Four bosons on Haldane's sphere at 2l = 7 with V₀ and V₂ repulsion

N = 4 bosons share the 8 orbitals of one Landau level on a sphere, a finite shell with l = 7/2. That is one flux quantum above the value 2l = 2 N − 2 of Laughlin's ν = 1/2 state. With n_m the number of pairs of angular momentum 2l − m (m even), and Haldane's pseudopotentials V_m as coefficients,
H = n₀ + 0.5 n₂.
Bound the ground-state energy E.

Bounds are rounded outwards (lower ones down, upper ones up), and the certificate's constant down. Gaps come from the printed numbers.

The 4 numbers n_m ≥ 0 sum to 6. Spread evenly over the pair states they give 3.417, the mean energy of all 330 states. The occupations 20000002 of the L_z orbitals give E ≤ 2.093. An unrestricted condensate (60 ms) gives E ≤ 2.831. The best vector in 24 occupation states (7 ms) gives E ≤ 1.518. Gaps to the best upper bound are given as shares of the 1.899 gained below that mean.

Minimizing ⟨H⟩ over mean n_m, under conditions that every state obeys, bounds E from below. The rank-k density multipole has the square G_k = 4 + 2 Σ R_k(m) n_m ≥ 0, where the 6j symbol in R_k(m) = 8(−1)^m{7/2 7/2 7−m; 7/2 7/2 k} makes it a polynomial in x = (7 − m)(8 − m)/31.5 − 1: R₁ = x, R₂ = (63 x² + 2 x − 21)/40.
With G₁ alone, the minimum 1.227 has n₀ = 27/22 and n₄ = 105/22, where R₁ ≈ 0.778, −0.619 and G₁ = 0. Dually, with rounded multipliers, every V_m ≥ 0.4431 + 0.7159 R₁, and Σ R_k n_m ≥ −2, so E ≥ 6·0.4431 − 2·0.7159 ≥ 1.226.
Each row gives the bound, and the multipole that its minimum violates most, both from unrounded n_m.
conditions | E ≥ | gap | worst multipole | time
G_k, k ≤ 1 | 1.227 | 15% | all ≥ 0 | <1 ms

A rounded certificate for the full linear program subtracts
0.358 G₁
from H, leaving the constant −1.4320 and pair energies ≥ 0.4431. So E ≥ 6·0.4431 − 1.4320 ≥ 1.226. The best trial state's excess of 0.292 over that sits, by unrounded values, in G₁ (47%), n₂ (46%) and n₆ (7%). The unrounded certificate, which isn't printed, proves the stronger 1.227.

In all, 1.227 ≤ E ≤ 1.518, with the lower bound from the unrounded certificate.

The mean n_m at each optimum, and the structure factor from all the unrounded n_m (uncertified):
m | x | spread evenly | linear program | best trial
0 | 0.78 | 2.50 | 1.23 | 0.78
2 | −0.05 | 1.83 | 0 | 1.48
4 | −0.62 | 1.17 | 4.77 | 3.66
6 | −0.94 | 0.50 | 0 | 0.09
G_k/4 for k = 1, …, 7, linear program: 0, 1.40, 2.09, 0, 0.98, 2.23, 1.51.
Best trial: 0.10, 0.92, 1.78, 0.57, 1.25, 2.02, 1.43.

With the same H and other fluxes:
2l | E ≥ | E ≤
5 | 2.071 | 2.107
6 | 1.676 | 1.896
7 | 1.227 | 1.518
8 | 0.769 | 1.211
The cusp E(6) + E(8) − 2E(7) lies between −0.591 and 0.653, which leaves its sign open.